Two-sided bounds for a Dirac particle in the Yukawa potential

In the continuum in three dimensions (ħ = c = 1, unit mass), the radial Dirac equations are G′ + κG/r = (1 + E − V)F and F′ − κF/r = (1 − E + V)G, with V = −0.6e^(−0.02r)/r. The less singular solution is taken at r = 0. Bound the lowest level above −1 for κ = −1 (1s1/2), κ = −2 (2p3/2) and κ = 1 (2p1/2). Errors are relative to the binding energy 1 − E.

Bounds are rounded outwards (lower ones down, upper ones up). Errors come from the printed numbers.

Eliminating F shows that Q = ∫[(G′ + κG/r)²/(1 + E − V) + (1 − E + V)G²] dr vanishes on an eigenfunction. Its denominator is positive for E > −1, as V ≤ 0. Completing the square with any guess y(r) for −F/G gives Q ≥ ∫(1 + y²)(L − E)G² dr, where L = V + (1 − y² + y′ − 2κy/r)/(1 + y²). So E ≥ inf L. Since Q falls as E rises, any G with Q < 0 at a trial energy under 1 puts a level below it (Talman's minimax). Averages are taken in G². From a simple start, and with coefficients from convex optimization, each step adds the term that does best and can be rounded and proved in interval arithmetic, with near ties going to the shorter formula. A few of the others, picked by rank, are compared with it, using unrounded and uncertified optima. The tables give L at a few radii, the lower bound's error, and the time to round and prove it. Errors are measured from the middle of a validated node count's interval.

Take κ = −1 (1s1/2). As V ≥ −0.6/r, E ≥ √(1 − 0.6²) ≥ 0.800 (6.2%).
1. With y = 1/3, L = V + (8/9 + 2/(3r))/(10/9) ≥ 0.8, tightest at r = ∞.
2. Adding r/(10 + r) removes 94% of the error. That gain would be 99% as large with e^(−0.1r) and 19% with r/√(0.04 + r²). With y = 0.3346 − 0.012r/(10 + r), y′ + 2y/r = 0.6692/r − 0.024(15 + r)/(10 + r)² and L ≥ 0.81099, tightest at r ≈ 1.2.
3. Adding r e^(−0.1r) removes 98% of the error. That gain would be 99% as large with e^(−0.2r) and 27% with 1/(0.5 + r). With y = 0.333337 − 0.011r/(10 + r) + 0.000975r e^(−0.1r), y′ + 2y/r = 0.666674/r − 0.022(15 + r)/(10 + r)² + 0.0000975(30 − r)e^(−0.1r) and L ≥ 0.811733, tightest at r ≈ 0.43 and 2.3.
A node count gives 0.81174498 < E < 0.81174499.
step | L(0.3) | L(0.89) | L(1.9) | L(3.5) | L(6) | error | time
1 | 0.812 | 0.812 | 0.812 | 0.812 | 0.811 | 6.2% | 20 ms
2 | 0.81435 | 0.81114 | 0.81122 | 0.81222 | 0.81359 | 0.40% | 0.1 s
3 | 0.811735 | 0.811736 | 0.811735 | 0.811745 | 0.811878 | 0.0064% | 0.2 s
G = r e^(−0.72r) has ⟨V⟩ = −279936/666125 ≈ −0.420245 and ⟨0.72²/(1.8163 − V)⟩ ≈ 0.236506, whose sum is below −0.1837, so E ≤ 0.8163 (2.4%). G = r^0.8 e^(−0.599r) has ⟨V⟩ ≈ −0.437505315 and ⟨(0.2/r + 0.599)²/(1.811746 − V)⟩ ≈ 0.249250317, whose sum is below −0.188254, so E ≤ 0.811746 (0.00054%). The Schrödinger equation gives about 0.8317, rest mass included, which these bounds exclude even without the node count.

Take κ = −2 (2p3/2). As V ≥ −0.6/r, E ≥ √(1 − (0.6/2)²) ≥ 0.9539 (32%).
1. With y = 0.154, L = V + (0.976284 + 0.616/r)/1.023716 ≥ 0.9536, tightest at r = ∞.
2. Adding r/(20 + r) removes 95% of the error. That gain would be 98% as large with e^(−0.05r). With y = 0.158 − 0.024r/(20 + r), y′ + 4y/r = 0.632/r − 0.096(25 + r)/(20 + r)² and L ≥ 0.96451, tightest at r ≈ 5.8.
3. Adding r e^(−0.05r) removes 97% of the error. That gain would be 99% as large with r/(400 + r²). With y = 0.15357 − 0.0202r/(20 + r) + 0.000782r e^(−0.05r), y′ + 4y/r = 0.61428/r − 0.0808(25 + r)/(20 + r)² + 0.0000391(100 − r)e^(−0.05r) and L ≥ 0.965013, tightest at r ≈ 2.0 and 8.0.
A node count gives 0.965030006 < E < 0.965030007.
step | L(2) | L(4.4) | L(7.6) | L(12) | L(20) | error | time
1 | 0.9663 | 0.9655 | 0.9650 | 0.9645 | 0.9636 | 33% | 20 ms
2 | 0.96764 | 0.96467 | 0.96465 | 0.96536 | 0.96645 | 1.5% | 90 ms
3 | 0.965014 | 0.965019 | 0.965013 | 0.965038 | 0.965273 | 0.049% | 0.2 s
G = r² e^(−0.31r) has ⟨V⟩ ≈ −0.08190866 and ⟨0.31²/(1.965069 − V)⟩ ≈ 0.04697688, whose sum is below −0.034931, so E ≤ 0.965069 (0.11%). G = r^1.9 e^(−0.296r) has ⟨V⟩ ≈ −0.0823865737 and ⟨(0.1/r + 0.296)²/(1.9650304 − V)⟩ ≈ 0.0474168777, whose sum is below −0.0349696, so E ≤ 0.9650304 (0.0011%).

Take κ = 1 (2p1/2).
1. With y = −1.36 + 1.52r/(1 + r), y′ − 2y/r = 2.72/r − 1.52(1 + 2r)/(1 + r)² and L ≥ 0.9498, tightest at r ≈ 3.1 and ∞.
2. Adding r/(2 + r) removes 88% of the error. That gain would be 93% as large with 1/(5 + r). With y = −2.04 + 3.13r/(1 + r) − 0.946r/(2 + r), y′ − 2y/r = 4.08/r − 3.13(1 + 2r)/(1 + r)² + 1.892(1 + r)/(2 + r)² and L ≥ 0.9587, tightest at r ≈ 1.7 and 6.0.
3. Adding r/√(4 + r²) removes 65% of the error. That gain would be 80% as large with r e^(−0.05r). With y = −2.5 + 4.95r/(1 + r) − 1.905r/(2 + r) − 0.4029r/√(4 + r²), y′ − 2y/r = 5/r − 4.95(1 + 2r)/(1 + r)² + 3.81(1 + r)/(2 + r)² + 0.8058(2 + r²)/(4 + r²)^(3/2) and L ≥ 0.95948, tightest at r ≈ 2.4 and 7.6.
A node count gives 0.9598950 < E < 0.9598951.
step | L(1) | L(3.5) | L(6.5) | L(10) | L(20) | error | time
1 | 1.0442 | 0.9501 | 0.9554 | 0.9581 | 0.9594 | 25% | 0.2 s
2 | 0.9681 | 0.9595 | 0.9588 | 0.9596 | 0.9620 | 3.0% | 0.3 s
3 | 0.96207 | 0.95990 | 0.95956 | 0.95971 | 0.96170 | 1.0% | 0.5 s
G = r² e^(−0.36r) has ⟨V⟩ ≈ −0.0967892 and ⟨(3/r − 0.36)²/(1.96087 − V)⟩ ≈ 0.0576526, whose sum is below −0.03913, so E ≤ 0.96087 (2.4%). G = r^1.55 e^(−0.286r) has ⟨V⟩ ≈ −0.09952129 and ⟨(2.55/r − 0.286)²/(1.959994 − V)⟩ ≈ 0.05951456, whose sum is below −0.040006, so E ≤ 0.959994 (0.25%).

Without the node counts, the best bounds above put E(−2) − E(−1) between 0.153267 and 0.153298, and E(1) − E(−2) between −0.00556 and −0.00501, which fixes the sign of this spin–orbit splitting.